Slicing a valley into transverse oscillators

(a) A particle in two dimensions has H = −∇² + V with V = 3x⁴ − x³/2 + 9x⁴y² (ħ²/2m = 1). E₀ is its lowest energy. Bound E₀ from below by solving for y at fixed x, and from above by a trial state.
(b) As in (a), with V = 3x⁴ − 2x³ + 9x⁴y².

Bounds are rounded outwards (lower ones down, upper ones up). Gaps and percentages come from the rounded numbers as printed.

(a) At fixed x the y oscillator has energy at least 3x². So E₀ is at least the lowest level of a particle on the line, for which now V = 3x⁴ − x³/2 + 3x². For real W(x), integrating ‖ψ′ + Wψ‖² by parts gives H = A†A + U, with A = d/dx + W and U = V + W′ − W². As A†A ≥ 0, E₀ ≥ inf U, and a number lies under U if the difference can be written with no negative term.

With W = ax, U = 3x⁴ − x³/2 + (3 − a²)x² + a, and inf U is largest near a = 2.03. For W = 2x,
  W′ = 2 and W² = 4x²
  U = 3x⁴ − x³/2 − x² + 2
  U − 11/6 = 3x⁴ − x³/2 − x² + 1/6 = (x − 1/2)²[3(x + 5/12)² + 5/48] + x²/8 + 1/96 ≥ 0
so E₀ ≥ 11/6 > 1.83.

Upper bound, in the plane. Under ψ², let x and y be independent Gaussians with variances α and β, and means x₀ and 0. The Gaussian has ⟨H⟩ = 1/(4α) + 1/(4β) + 3x₀⁴ − x₀³/2 + 18x₀²α − 3x₀α/2 + 9α² + β(9x₀⁴ + 54x₀²α + 27α²), and α = 1/6, β = 2/3 and x₀ = 0 give E₀ ≤ 3/2 + 3/8 + 1/4 + 1/2 = 21/8 < 2.63.

So 1.83 ≤ E₀ ≤ 2.63, a gap of 33% of the zero-point energy (2.45). Numerically (uncertified) E₀ ≈ 2.453. On the same scale the lower bound misses it by 25%, and the upper by 7.2%. The problem on the line has its level near 2.194, so slicing causes 42% of the best lower bound's miss.

(b) At fixed x the y oscillator has energy at least 3x². So E₀ is at least the lowest level of a particle on the line, for which now V = 3x⁴ − 2x³ + 3x².

With W = ax, U = 3x⁴ − 2x³ + (3 − a²)x² + a, and inf U is largest near a = 1.76. For W = 5x/3,
  W′ = 5/3 and W² = 25x²/9
  U = 3x⁴ − 2x³ + 2x²/9 + 5/3
  U − 13/8 = 3x⁴ − 2x³ + 2x²/9 + 1/24 = (x − 1/2)²[3(x + 1/6)² + 1/30] + (16/45)(x − 3/16)² ≥ 0
so E₀ ≥ 13/8 > 1.62.

With W = bx + a, U = 3x⁴ − 2x³ + (3 − b²)x² − 2abx + b − a², and inf U is largest near a = −0.115 and b = 2.02. For W = 13x/6 − 1/6,
  W′ = 13/6 and W² = 169x²/36 − 13x/18 + 1/36
  U = 3x⁴ − 2x³ − 61x²/36 + 13x/18 + 77/36
  U − 7/4 = 3x⁴ − 2x³ − 61x²/36 + 13x/18 + 7/18 = 3(x² − x/3 − 7/20)² + (13/180)(x + 2/13)² + 307/15600 ≥ 0
so E₀ ≥ 7/4 = 1.75.

Upper bound, in the plane. The Gaussian has ⟨H⟩ = 1/(4α) + 1/(4β) + 3x₀⁴ − 2x₀³ + 18x₀²α − 6x₀α + 9α² + β(9x₀⁴ + 54x₀²α + 27α²), and α = 1/6, β = 2/3 and x₀ = 1/15 give E₀ ≤ 3/2 + 3/8 + 1471/7500 + 17779/33750 < 2.60.

So 1.75 ≤ E₀ ≤ 2.60, a gap of 34% of the zero-point energy (2.47). Numerically (uncertified) E₀ ≈ 2.404. On the same scale the lower bounds 1.62 and 1.75 miss it by 32% and 26%, and the upper by 7.9%. The problem on the line has its level near 2.139, so slicing causes 41% of the best lower bound's miss.